Casimir inequalities for a spin-(1, ½, ½) Heisenberg strip with three sites, one square and three pentagons per cell

Each cell n ∈ ℤ has spins aₙ, bₙ and cₙ of lengths 1, ½ and ½ (ħ = 1), and

H = Σₙ [aₙ·bₙ + bₙ·aₙ₊₁ + aₙ·cₙ + cₙ·aₙ₊₂ + cₙ·cₙ₊₁].

Bound the ground-state energy per cell, e, in exact rationals by adding angular momenta.

Bounds and percentage ranges are rounded outwards (lower ends down, upper ends up), but a fraction's decimal after ≈ is rounded to the nearest. The gap and percentages come from the printed bounds.

Averaged over n, let x = ⟨aₙ·bₙ + bₙ·aₙ₊₁⟩/2, y = ⟨aₙ·cₙ + cₙ·aₙ₊₂⟩/2 and z = ⟨cₙ·cₙ₊₁⟩, so that e = 2x + 2y + z. A block here is two groups of spins, with one coupling inside each and one between them. The pairs in a group of total length A add up to [A(A + 1) − Σs(s + 1)]/2, and groups of lengths A ≥ B have a scalar product in [−B(A + 1), AB]. A block's lowest level, averaged over its images under the lattice's symmetries, is a linear inequality on the means, and a linear program combines these.

Single bonds give x ≥ −1, y ≥ −1 and z ≥ −3/4, so e ≥ −2 − 2 − 3/4 = −19/4 = −4.75.

Blocks of three spins:
- b₁·(a₁ + a₂) ≥ −½×(2 + 1), so x ≥ −3/4 (the last optimum had −1).
- c₁·(a₁ + a₃) ≥ −½×(2 + 1), so y ≥ −3/4 (was −1).
- c₂·(c₁ + a₂) ≥ −½×(3/2 + 1), so y + z ≥ −5/4 (was −7/4).
Then e = 2x + y + (y + z) ≥ −3/2 − 3/4 − 5/4 = −7/2 = −3.5. An optimal point is x = −3/4, y = −3/4, z = −1/2.

Blocks of four spins:
- c₁·(a₁ + c₂ + a₃) ≥ −½×(5/2 + 1), so 2y + z ≥ −7/4 (was −2).
Then e = 2x + (2y + z) ≥ −3/2 − 7/4 = −13/4 = −3.25. An optimal point is x = −3/4, y = −2/3, z = −5/12. Such blocks of five or six gain nothing in x, y and z alone.

Bring in the uncoupled p = ⟨cₙ·aₙ₊₁⟩ and q = ⟨aₙ·aₙ₊₁⟩, which must cancel in the end:
- With a₁ + a₂ of length 0, 1 or 2, 4 b₁·(a₁ + a₂) + a₁·a₂ is at least 0 − 2 = −2, −4 − 1 = −5 or −6 + 1 = −5, so 8x + q ≥ −5.
- With c₂ + a₃ of length ½ or 3/2, (c₁ + c₃)·(c₂ + a₃) + c₂·a₃ is at least −1 − 1 = −2 or −5/2 + 1/2 = −2, so 2y + 2z + p ≥ −2.
- With a₁ + c₁ of length ½ or 3/2, −3 a₂·(a₁ + c₁) + 2 a₁·c₁ is at least −3/2 − 2 = −7/2 or −9/2 + 1 = −7/2, so 2y − 3p − 3q ≥ −7/2.
Then e = (1/4)(8x + q) + (1/3)y + (1/2)(2y + z) + (1/4)(2y + 2z + p) + (1/12)(2y − 3p − 3q) ≥ −5/4 − 1/4 − 7/8 − 1/2 − 7/24 = −19/6 ≈ −3.1667. An optimal point is x = −17/24, y = −3/4, z = −1/4, p = 0, q = 2/3.

Bring in the uncoupled r = ⟨aₙ·cₙ₊₁ + cₙ·aₙ₊₃⟩/2 and t = ⟨cₙ·cₙ₊₂⟩, which must cancel in the end:
- With c₁ + a₃ and a₂ + c₂ of lengths (½, ½), (½, 3/2), (3/2, ½) or (3/2, 3/2), −3 (c₁ + a₃)·(a₂ + c₂) + c₁·a₃ + 3 a₂·c₂ is at least −3/4 − 1 − 3 = −19/4, −9/4 − 1 + 3/2 = −7/4, −9/4 + 1/2 − 3 = −19/4 or −27/4 + 1/2 + 3/2 = −19/4, so 4y − 3z − 6p − 3q ≥ −19/4.
- With c₁ + c₂ of length 0 or 1, (c₁ + c₂)·(a₁ + a₂ + a₃) + 4 c₁·c₂ is at least 0 − 3 = −3 or −4 + 1 = −3, so 3y + 4z + 2p + r ≥ −3.
- With c₁ + a₃ + c₃ of length 0, 1 or 2, −a₂·(c₁ + a₃ + c₃) + c₁·a₃ + c₁·c₃ + a₃·c₃ is at least 0 − 7/4 = −7/4, −1 − 3/4 = −7/4 or −2 + 5/4 = −3/4, so 2y − p − q − r + t ≥ −7/4.
- c₁·c₃ ≤ ½×½, so t ≤ 1/4.
Then e = (1/4)(8x + q) + (2/9)y + (5/12)(2y + z) + (1/36)(4y − 3z − 6p − 3q) + (1/6)(3y + 4z + 2p + r) + (1/6)(2y − p − q − r + t) − (1/6)t ≥ −5/4 − 1/6 − 35/48 − 19/144 − 1/2 − 7/24 − 1/24 = −28/9 ≈ −3.1111. An optimal point is x = −49/72, y = −3/4, z = −1/4, p = 7/36, q = 4/9, r = −5/36, t = 1/4.

All two-group blocks of up to six among nine consecutive spins (ordered a₁, b₁, c₁, a₂, …), with 16 unknowns, give e ≥ −47/16 = −2.9375 from 8 inequalities, a separate certificate that is not printed. The uncoupled p, q, r and t were picked with hindsight, by trying subsets of the means in this program's certificate.

From above, take products of blocks in which two groups at full length are coupled to their least total spin. The projection theorem gives the moments, and a bond between blocks has their product. Periods of 1, 2 and 3 cells were searched.
- Single spins, repeated every cell: point a₁ up and b₁, c₁ down. Then x = −1/2, y = −1/2 and z = 1/4, so e ≤ −7/4 = −1.75.
- Pairs, repeated every two cells: couple a₂ with c₂ to total spin ½, pointing up, so that ⟨a₂·c₂⟩ = −1, ⟨aᶻ₂⟩ = 2/3 and ⟨cᶻ₂⟩ = −1/6; point a₁ up and b₁, c₁, b₂ down. Then x = (−2×1/2 − 2×1/3)/4 = −5/12, y = (−2×1/2 − 1 − 1/9)/4 = −19/36 and z = 1/12, so e ≤ −65/36 ≈ −1.8056.
- Up to five spins, repeated every three cells: couple c₁ + b₂ + b₃ + c₃ (spin 2) with a₃ to total spin 1, pointing down, so that, for example, ⟨c₁·a₃⟩ = −3/4, ⟨cᶻ₁⟩ = −3/8 and ⟨aᶻ₃⟩ = 1/2; couple a₂ + a₄ (spin 2) with c₂ to total spin 3/2, pointing up, so that, for example, ⟨a₂·c₂⟩ = −3/4, ⟨aᶻ₂⟩ = 9/10 and ⟨cᶻ₂⟩ = −3/10; point b₁ down. Then x = (−2×9/20 − 2×27/80 − 2×3/4)/6 = −41/80, y = (−2×27/80 − 4×3/4)/6 = −49/80 and z = (2×9/80 + 9/64)/3 = 39/320, so e ≤ −681/320 ≈ −2.1281.

Numerically, locally translation-invariant density matrices on 9 spins certify e ≥ −2.757 (0.5 s for the best cluster tried), and a matrix-product state of bond dimension 32 certifies e ≤ −2.598 (1 s). The gap between the rational bounds −47/16 (from all two-group blocks) and −681/320 is 0.809, about 31% of |e| ≈ 2.598. By the numerical bounds, the rational lower bound's own error is 22 to 42% of that gap.

The matrix-product state has x = −0.638, y = −0.645, z = −0.033, p = −0.108, q = 0.474, r = −0.102 and t = 0.183 (uncertified). Its excess over −28/9, which includes its own error, is the sum of each inequality's slack times its multiplier:

inequality | slack | multiplier | product
8x + q ≥ −5 | 0.370 | 1/4 | 0.093
y ≥ −3/4 | 0.105 | 2/9 | 0.023
2y + z ≥ −7/4 | 0.427 | 5/12 | 0.178
4y − 3z − 6p − 3q ≥ −19/4 | 1.495 | 1/36 | 0.042
3y + 4z + 2p + r ≥ −3 | 0.615 | 1/6 | 0.103
2y − p − q − r + t ≥ −7/4 | 0.379 | 1/6 | 0.063
t ≤ 1/4 | 0.067 | 1/6 | 0.011

These products, from the rounded means, add up to 0.513.

With coupling J on the z bonds, e = 2x + 2y + Jz. Keep to coupled pairs. Other blocks then matter too:
- c₂·(c₁ + a₂ + c₃ + a₄) ≥ −½×(3 + 1), so y + z ≥ −1.
- c₂·(c₁ + c₃) ≥ −½×(1 + 1), so z ≥ −1/2.

J | optimal x, y, z | e ≥
0 to 2 | −3/4, −3/4, −1/4 | −3 − (1/4)J
2 to 4 | −3/4, −1/2, −1/2 | −5/2 − (1/2)J